The saturation field of the spin-1 Ising–Heisenberg period-three chain with biquadratic exchange

Each cell n ∈ ℤ has spins aₙ, bₙ and cₙ of length 1 (ħ = 1), and

H = H₀ − h Sᶻ_total, with H₀ = Σₙ [aₙ·bₙ − 0.75 bᶻₙcᶻₙ + 2 cₙ·aₙ₊₁ − 0.5 (aₙ·bₙ)²].

Bracket h_sat, the least h at which the polarized state is a ground state.

Bounds and percentage ranges are rounded outwards (lower ends down, upper ends up), but values after ≈ are rounded to the nearest. Excesses come from the printed numbers.

The polarized state has ⟨H₀⟩ = 1 − 0.75 × 1 + 2 × 1 − 0.5 × 1 = 1.75 per cell. A magnon (one spin lowered by a step) of momentum k costs an eigenvalue of h + T, where the Hermitian matrix T has

T_aa = −3, T_bb = −0.25, T_cc = −1.25, T_ab = 1, T_ac = 2 e^(−ik), T_bc = 0.

At every k, det(h + T) = h³ − 4.5h² − 0.1875h + 1.3125. The largest root in h is the same at every k (a flat band). Below it a magnon lowers the energy, so h_sat ≥ h₁ ≈ 4.47639.

N magnons that change H₀ by E prove h_sat ≥ −E/N. A site named twice is lowered twice. On Bloch sums of the magnon pairs a₁c₁, a₁a₂, c₁c₂ and c₁a₃ with momentum 0, H₀ changes by [[−4.25, 2, 2, 0], [2, −6, 0, 2], [2, 0, −2.5, 2], [0, 2, 2, −4.25]], with lowest level at most −8.6160, so h_sat ≥ 4.3080, not yet above h₁. Each row below limits the span from the first magnon to the last, in sites ordered a₁, b₁, c₁, a₂, …, which cramps the larger N.

N | greatest span | states | momentum | mean span | h_sat ≥ | above h₁?
2 | 48 | 147 | 0 | 3.0 | 4.48075 | yes
3 | 24 | 972 | 0 | 6.0 | 4.48218 | yes
4 | 12 | 1290 | 0 | 9.0 | 4.48290 | yes
5 | 8 | 1134 | 0 | 5.9 | 4.12478 | no
6 | 6 | 648 | 0 | 5.9 | 3.78927 | no

The four magnons favour a₁a₂a₃a₄ (23%), a₁a₂a₃c₃ (8.9%) and a₁c₁a₃a₄ (8.8%), with the rest spread over other configurations. A matrix-product state of bond dimension 8 has ⟨H₀⟩ ≤ −2.735051 and ⟨Sᶻ⟩ ≥ 1.999999 per cell, which gives h_sat ≥ (1.75 + 2.735051)/(3 − 1.999999) ≥ 4.48504.

From above, H is the sum of the translates of

K = a₁·b₁ − (3/4) bᶻ₁cᶻ₁ + 2 c₁·a₂ − (1/2) (a₁·b₁)² − h[(1/2) (aᶻ₁ + aᶻ₂) + bᶻ₁ + cᶻ₁],

whose polarized state lies below all its states with 1, 2, 3 and 4 magnons beyond h ≈ 5.770, 4.753, 4.159 and 4.012 respectively (no larger number needs more than the highest of these), so h_sat ≤ 5.770. Longer runs of sites, and added terms that cancel between translates, give these upper bounds:

best cluster tried of each length | equal shares | best terms added | excess over 4.48504 | time
a₁…a₂ | 5.770 | 4.48544 | 0.0089% | 0.06 s
c₁…a₃ | 5.518 | 4.48508 | 0.00089% | 0.1 s
c₁…b₃ | 4.684 | 4.48508 | 0.00089% | 0.6 s

So 4.48504 ≤ h_sat ≤ 4.48508, which exceeds h₁ by 0.19 to 0.20%. The lower bound comes from the matrix-product state, and the upper from the row c₁…a₃, by separate certificates that are not printed.

With coupling g on (aₙ·bₙ)², and 2, 3 and 4 magnons kept within spans of only 32, 16 and 10 sites, which can understate or hide their binding:

g | h₁ | reached at | from 2 to 4 magnons | best upper bound on c₁…b₃
−0.25 | 4.4764 | every k | 4.4821 (N = 3) | 4.4851
−0.75 | 4.4764 | every k | 4.4821 (N = 3) | 4.4851
−1 | 4.4764 | every k | 4.5116 (N = 3) | 4.5130
−1.5 | 4.4764 | every k | 5.0655 (N = 4) | 5.0725
−2 | 4.4764 | every k | 5.6855 (N = 4) | 5.6912